When does the well e^(−r) + r²e^(−3r) first bind in the s wave? Pointwise and averaged bounds

Take H = −∇² − g v(r) (ħ = 1, mass ½) in the continuum in three dimensions, with v(r) = e^(−r) + r²e^(−3r). Bound states with ℓ = 0 appear at g = g₁, g₂, …. Write the radial function at zero energy as f/r, and bound g₁ by iterating from f₀ = 1. Compare the start 1 − e^(−r), and the case of v multiplied by e^(−r).

Bounds are rounded outwards (lower ones down, upper ones up), and Temple's parameter ρ is rounded down. Errors and gaps come from the printed numbers.

Let h = Gf be the bounded solution of −h″ = v f with h(0) = 0. G has a positive kernel and eigenvalues 1/gⱼ, so g₁ lies between the extremes of f/Gf for any positive f (Collatz–Wielandt). Put fₙ₊₁ = Gfₙ.

v f₀ = e^(−r) + r²e^(−3r)
f₁ = 29/27 − e^(−r) − (2/27 + 4r/27 + r²/9)e^(−3r)
f₀/f₁ has its minimum 1/(29/27) = 27/29 ≈ 0.93103 at r = ∞, and diverges at r = 0.
v f₁ = 29e^(−r)/27 − e^(−2r) + 29r²e^(−3r)/27 − (2/27 + 4r/27 + 10r²/9)e^(−4r) − (2r²/27 + 4r³/27 + r⁴/9)e^(−6r)
f₂ = 121387/139968 − 29e^(−r)/27 + e^(−2r)/4 − (58/729 + 116r/729 + 29r²/243)e^(−3r) + (61/1728 + 17r/216 + 5r²/72)e^(−4r) + (19/17496 + 7r/1458 + r²/108 + 2r³/243 + r⁴/324)e^(−6r)
f₁/f₂ has its minimum (29/27)/(121387/139968) = 150336/121387 ≈ 1.2385 at r = ∞, and has its maximum, from the slopes, (29/27)/(6875/11664) = 12528/6875 ≈ 1.8223 at r = 0. Then f₃ and f₄ are found in the same way, but not written out.

G is symmetric, so aᵢ₊ⱼ = ∫₀^∞ v fᵢ fⱼ dr depends only on i + j, and each aₖ/aₖ₊₁ is a Rayleigh quotient above g₁.
a₀ = 1 + 2/27 = 29/27 ≈ 1.074074
a₁ = 29/27 − 1/2 + 58/729 − 1/54 − 1/108 − 5/144 − 1/1458 − 1/1458 − 1/2916 = 6875/11664 ≈ 0.5894204, a₀/a₁ = 12528/6875 ≈ 1.822255
a₂ ≈ 0.4249805, a₁/a₂ ≈ 1.386935
a₃ ≈ 0.3152550, a₂/a₃ ≈ 1.348053
a₄ ≈ 0.2349157, a₃/a₄ ≈ 1.341992

Temple's inequality needs a number ρ ≤ g₂. Here Tr G = ∫ r v dr = 29/27 ≈ 1.0741, so g₁ ≤ a₁/a₂ ≤ 1.387 gives g₂ ≥ 1/(29/27 − 1/1.387) ≥ 2.83. With ρ = 2.83, g₁ ≥ (ρaₖ₊₁ − aₖ)/(ρaₖ₊₂ − aₖ₊₁) if the numerator is positive, and k = 0 gives about 0.593986/0.613274. The row for fₙ gives the extremes of fₙ₋₁/fₙ, and then Temple's lower and Rayleigh's upper bound from the unrounded moments up to a₂ₙ, each pair with its relative gap.

iterate | least ratio | greatest | gap/g₁ | Temple | Rayleigh | gap/g₁
f₁ | 0.93 | none | open | 0.96 | 1.387 | 32%
f₂ | 1.23 | 1.83 | 45% | 1.3365 | 1.3420 | 0.41%
f₃ | 1.318 | 1.387 | 5.1% | 1.34055 | 1.340729 | 0.013%
f₄ | 1.3362 | 1.3481 | 0.89% | 1.3406791 | 1.3406853 | 0.00046%

A validated node count gives 1.34068366 < g₁ < 1.34068367, and g₂ ≈ 7.150. Measured from the middle of that interval, the last step divided the least ratio's error by 5.1 and Rayleigh's by 28. Knowing g₂ ≥ 7.14 would raise Temple's bound at f₂ to 1.340588, and cut its error from 0.31% to 0.0071%.

Starting instead from f₀ = 1 − e^(−r):
v f₀ = e^(−r) − e^(−2r) + r²e^(−3r) − r²e^(−4r)
f₁ = 2767/3456 − e^(−r) + e^(−2r)/4 − (2/27 + 4r/27 + r²/9)e^(−3r) + (3/128 + r/16 + r²/16)e^(−4r)
f₀/f₁ has its minimum 1/(2767/3456) = 3456/2767 ≈ 1.2490 at r = ∞, and has its maximum, from the slopes, 1/(469/864) = 864/469 ≈ 1.8422 at r = 0. Then f₂ is found in the same way, but not written out.
a₀ = 1 − 1 + 1/3 + 2/27 − 1/16 + 2/125 = 19489/54000 ≈ 0.3609074
a₁ ≈ 0.2678409, a₀/a₁ ≈ 1.347469
a₂ ≈ 0.1996033, a₁/a₂ ≈ 1.341866
So a₁/a₂ gives g₁ ≤ 1.3419, an error of 0.091% instead of 3.5%, and f₁/f₂ lies between 1.320 and 1.387, a gap of 5.0% instead of 45%.

For v multiplied by e^(−r), from f₀ = 1:
v f₀ = e^(−2r) + r²e^(−4r)
f₁ = 35/128 − e^(−2r)/4 − (3/128 + r/16 + r²/16)e^(−4r)
f₀/f₁ has its minimum 1/(35/128) = 128/35 ≈ 3.6571 at r = ∞, and diverges at r = 0.
v f₁ = 35e^(−2r)/128 − (1/4 − 35r²/128)e^(−4r) − (3/128 + r/16 + 5r²/16)e^(−6r) − (3r²/128 + r³/16 + r⁴/16)e^(−8r)
f₂ = 797789/14155776 − 35e^(−2r)/512 + (151/16384 − 35r/2048 − 35r²/2048)e^(−4r) + (37/13824 + 13r/1728 + 5r²/576)e^(−6r) + (57/524288 + 21r/32768 + 27r²/16384 + r³/512 + r⁴/1024)e^(−8r)
f₁/f₂ has its minimum (35/128)/(797789/14155776) = 3870720/797789 ≈ 4.8518 at r = ∞, and has its maximum, from the slopes, (17/32)/(130939/1769472) = 940032/130939 ≈ 7.1792 at r = 0.
a₀ = 1/2 + 1/32 = 17/32 = 0.53125
a₁ = 35/256 − 1/16 + 35/4096 − 1/256 − 1/576 − 5/1728 − 3/32768 − 3/32768 − 3/65536 = 130939/1769472 ≈ 0.07399891, a₀/a₁ = 940032/130939 ≈ 7.179160
a₂ ≈ 0.0136393696, a₁/a₂ ≈ 5.425391
a₃ ≈ 0.00258786405, a₂/a₃ ≈ 5.270512
a₄ ≈ 0.000493232104, a₃/a₄ ≈ 5.246747
Tr G = 35/128 ≈ 0.27344 and g₁ ≤ a₁/a₂ ≤ 5.426 allow ρ = 11.2. Temple's quotient at f₂ is about 0.0153447/0.00293634, so the moments give 5.225 ≤ g₁ ≤ 5.2468, while f₁/f₂ lies between 4.85 and 7.18. These gaps are 0.42% and 44% of the node count's g₁ ≈ 5.242.